Temple's bound for H₆⁵⁺ as a piece of the square lattice

Nuclei 1–6, each of charge 1, are fixed in the xy plane at (0,0), (1,0), (1,1), (2,1), (3,1) and (3,2), in units of 3. An electron in ℝ³, at distances r₁, …, r₆ from them, has H = −½Δ − 1/r₁ − … − 1/r₆ in atomic units. We enclose its ground energy E from a trial function's mean ⟨H⟩ and variance σ².

Bounds are rounded outwards (lower ones down, upper ones up), and gaps come from the printed numbers. Each basis's ⟨H⟩ and Eckart's numerator are rounded up, and ρ and Eckart's denominator down.

The point group is Cs, and no two sites are equivalent. The distances, which the sums use unrounded, are
site | to 1 | to 2 | to 3 | to 4 | to 5 | to 6 | others' charge/distance, summed | ⟨H⟩ in its 1s orbital
1 | 0 | 3 | 4.24 | 6.71 | 9.49 | 10.8 | 0.916 | −1.41
2 | 3 | 0 | 3 | 4.24 | 6.71 | 8.49 | 1.17 | −1.66
3 | 4.24 | 3 | 0 | 3 | 6 | 6.71 | 1.22 | −1.71
4 | 6.71 | 4.24 | 3 | 0 | 3 | 4.24 | 1.29 | −1.78
5 | 9.49 | 6.71 | 6 | 3 | 0 | 3 | 1.09 | −1.58
6 | 10.8 | 8.49 | 6.71 | 4.24 | 3 | 0 | 0.928 | −1.42

The ground state has no node, so the group leaves it unchanged, and all trial functions below are invariant too. If ρ is at most the next level of that symmetry, then ⟨(H−E)(H−ρ)⟩ ≥ 0, so E ≥ ⟨H⟩ − σ²/(ρ − ⟨H⟩) once ⟨H⟩ < ρ. Birman–Schwinger with N Sturmian shells on each of the 6 sites and a bounded tail certifies these floors under the first three such levels:
N | lowest | second | third | time
2 | −3.57 | −3.57 | −3.56 | 40 ms
4 | −2.18 | −2.15 | −2.10 | 60 ms
6 | −1.94 | −1.86 | −1.76 | 0.2 s
8 | −1.89 | −1.78 | −1.66 | 1.0 s
10 | −1.869 | −1.750 | −1.620 | 13 s
So take ρ = −1.75.

As a first trial function u, add up
e^(−0.8r₁²);
e^(−0.1r₂²) + 4e^(−0.8r₂²);
e^(−0.1r₃²) + 7e^(−0.8r₃²);
2e^(−0.1r₄²) + 10e^(−0.8r₄²);
3e^(−0.8r₅²);
e^(−0.8r₆²).
With T = −½Δ and V = T − H, normalized u has ⟨T⟩ = 0.3993, ⟨V⟩ = 2.1832, ‖Tu‖² = 0.630, 2⟨Tu,Vu⟩ = 2.606 and ⟨V²⟩ = 5.537. So ⟨H⟩ is in [−1.7839, −1.7838] and σ² = ‖Hu‖² − ⟨H⟩² ≈ 0.630 − 2.606 + 5.537 − 3.182, from unrounded integrals, is at most 0.379, which gives E ≥ −1.7839 − 0.379/0.0338 ≥ −13.0.

Now give each site Gaussians with exponents 0.02×2.5ʲ, j = 0–31 for s, 1–10 for p, 1–6 for d and 2–4 for f, and keep their combinations of that symmetry; the interval integrals take 22 s. Temple uses the Ritz vector, and Lehmann's bound is Temple's maximized over the basis, which grows in j or in angular momentum, whichever gives the smaller σ². The split is the percentage of σ² within 0.12 of a site, from 0.12 to 1.2, and beyond 1.2 (uncertified).
basis | size | ⟨H⟩ | σ² ≤ | split | Temple | Lehmann | its gap/(−E)
s, j≤3 | 24 | −1.790 | 0.278 | 35/53/12 | −8.74 | −8.46 | 359%
s, j≤6 | 42 | −1.841 | 0.213 | 80/15/5 | −4.19 | −3.88 | 110%
s, j≤10 | 66 | −1.843 | 0.0563 | 72/10/18 | −2.45 | −2.40 | 30%
s, j≤15 | 96 | −1.843 | 0.0200 | 22/27/51 | −2.06 | −2.03 | 10%
sp, j≤15 | 216 | −1.8547 | 0.00645 | 63/10/27 | −1.917 | −1.914 | 3.2%
sp, j≤20 | 246 | −1.8547 | 0.00291 | 17/22/61 | −1.883 | −1.880 | 1.4%
spd, j≤20 | 354 | −1.85573 | 0.000527 | 78/7/15 | −1.8608 | −1.8605 | 0.26%
spd, j≤25 | 384 | −1.85573 | 0.000160 | 28/22/50 | −1.8573 | −1.8571 | 0.074%
spdf, j≤25 | 456 | −1.855754 | 6.73×10⁻⁵ | 65/12/23 | −1.85640 | −1.85633 | 0.031%
spdf, j≤31 | 492 | −1.855754 | 2.82×10⁻⁵ | 15/29/56 | −1.85603 | −1.85596 | 0.011%
In the last row Temple's bound is 2.82×10⁻⁵/0.106 ≈ 0.00027 under ⟨H⟩, and beats the Sturmian floor −1.869.

Raising the top exponent from 4.9 to 191 divides σ² by 3.8 and lifts Temple's bound by 1.7, while the unrounded ⟨H⟩ moves by 0.002. A missing cusp costs variance in proportion to (charge × ψ)² at the site. The best ψ has |ψ| = 0.038 at {1}, |ψ| = 0.19 at {2}, |ψ| = 0.32 at {3}, |ψ| = 0.40 at {4}, |ψ| = 0.11 at {5} and |ψ| = 0.031 at {6}, which, counting every site, predicts shares of <1%, 12%, 33%, 51%, 4% and <1%; within 0.12 of the sites, the row s, j≤6 has <1%, 10%, 30%, 56%, 4% and <1%.

Leaving out some of the 492 functions moves the two unrounded bounds as follows:
left out | ⟨H⟩ rises by | Lehmann falls by
j>10 | 7.6×10⁻⁶ | 0.34
exponents up to 0.05 | 5.6×10⁻⁷ | 9.7×10⁻⁶
p | 0.00092 | 0.025
d | 0.00068 | 0.015
f | 1.9×10⁻⁵ | 0.00070
those on {1} | 0.00034 | 0.0020
those on {2} | 0.0070 | 0.0091
those on {3} | 0.019 | 0.054
those on {4} | 0.029 | 0.057
those on {5} | 0.0020 | 0.0043
those on {6} | 0.00023 | 0.0014

The second level's floor from N = 4, −2.15, is under E itself and can't serve as ρ. With ρ = −1.78 from N = 8, Temple's last gap would be 0.00037 in place of 0.00027. Lehmann's method with two levels under ρ = −1.62 gives E ≥ −1.85585. Its floor for the second level of this symmetry, with the second Ritz value, puts that level in [−1.73088, −1.73071], which is [0.12487, 0.12514] above E. By Eckart's inequality, at most (⟨H⟩ − E)/(ρ − E) ≤ 9.6×10⁻⁵/0.105 ≤ 0.00092 of the last Ritz vector's squared norm lies outside the true state. Altogether −1.85585 ≤ E ≤ −1.855754.